Symmetry sectors of the Hubbard model on a triangle

The bonds ⟨ij⟩ are 1–2, 1–3, 2–3. N electrons hop with amplitude −t, and a doubly occupied site costs U. Enclose the lowest eigenvalue E₀, and find its symmetry, for
  (a) N = 2; t = 3; U = 8
  (b) N = 2; t = −1; U = 2
  (c) N = 2; t = 1; U = −4

The distance from E₀ to the levels of any other sector is rounded down.

(a) Label an empty site 0 and a full one 2, and order the creation operators by site, ↑ before ↓. A symmetry relabels them, and reordering gives a sign. Take Sᶻ = 0, which every multiplet has. Split the 9 states by their signs under the site swap (1 2) and ↑ ↔ ↓. In a sector, the amplitudes of a few configurations fix the rest, and each row below gives Hψ at one of them.

Sector (+ +), on ↑0↓: one level, −3.

Sector (+ −), on 200, ↑↓0, ↑0↓, 002: [[8, −6, −6, 0], [−6, 0, −6, 0], [−3, −3, −3, −3], [0, 0, −12, 8]]. Its characteristic polynomial is x⁴ − 13x³ − 92x² + 1308x − 720 = (x − 12)(x + 10)(x² − 11x + 6). The factor x² − 11x + 6 first vanishes at 11/2 − √97/2 ≈ 0.58. The lowest root is −10.

Sector (− +), on ↑↓0, ↑0↓: [[0, −6], [−3, 3]]. Each diagonal entry, less the sizes of the rest of its row, gives the start of a Gershgorin disc: −6, 0. So no level is below −6.

Sector (− −), on 200, ↑0↓: [[8, −6], [−3, 3]]. Gershgorin's discs start at 2, 0. So no level is below 0.

So E₀ = −10, in sector (+ −). Every level of the other sectors is at least 4.00 higher. Under ↑ ↔ ↓, total spin S has the sign (−1)^(N/2 − S), and only S = 0 and 1 occur. The spin is 0.

(b) Split the 9 states by their signs under the site swap (1 2) and ↑ ↔ ↓.

Sector (+ +), on ↑0↓: one level, 1.

Sector (+ −), on 200, ↑↓0, ↑0↓, 002: [[2, 2, 2, 0], [2, 0, 2, 0], [1, 1, 1, 1], [0, 0, 4, 2]]. Its polynomial is x⁴ − 5x³ − 4x² + 20x + 16 = (x² − 4x − 4)(x² − x − 4). The factor x² − x − 4 first vanishes at 1/2 − √17/2 ≈ −1.56 and x² − 4x − 4 first vanishes at 2 − 2√2 ≈ −0.83. The lowest root is 1/2 − √17/2 ≈ −1.5616.

Sector (− +), on ↑↓0, ↑0↓: [[0, 2], [1, −1]]. Its polynomial is x² + x − 2 = (x − 1)(x + 2). The lowest root is −2.

Sector (− −), on 200, ↑0↓: [[2, 2], [1, −1]]. Its polynomial is x² − x − 4. The lowest root is 1/2 − √17/2 ≈ −1.5616.

So E₀ = −2, in sector (− +). Every level of the other sectors is at least 0.43 higher. The spin is 1.

(c) Split the 9 states by their signs under the site swap (1 2) and ↑ ↔ ↓.

Sector (+ +), on ↑0↓: one level, −1.

Sector (+ −), on 200, ↑↓0, ↑0↓, 002: [[−4, −2, −2, 0], [−2, 0, −2, 0], [−1, −1, −1, −1], [0, 0, −4, −4]]. Its polynomial is x⁴ + 9x³ + 12x² − 36x = x(x + 6)(x² + 3x − 6). The factor x² + 3x − 6 first vanishes at −3/2 − √33/2 ≈ −4.37. The lowest root is −6.

Sector (− +), on ↑↓0, ↑0↓: [[0, −2], [−1, 1]]. Gershgorin's discs start at −2, 0. So no level is below −2.

Sector (− −), on 200, ↑0↓: [[−4, −2], [−1, 1]]. Its polynomial is x² + 3x − 6. The lowest root is −3/2 − √33/2 ≈ −4.3723.

So E₀ = −6, in sector (+ −). Every level of the other sectors is at least 1.62 higher. The spin is 0.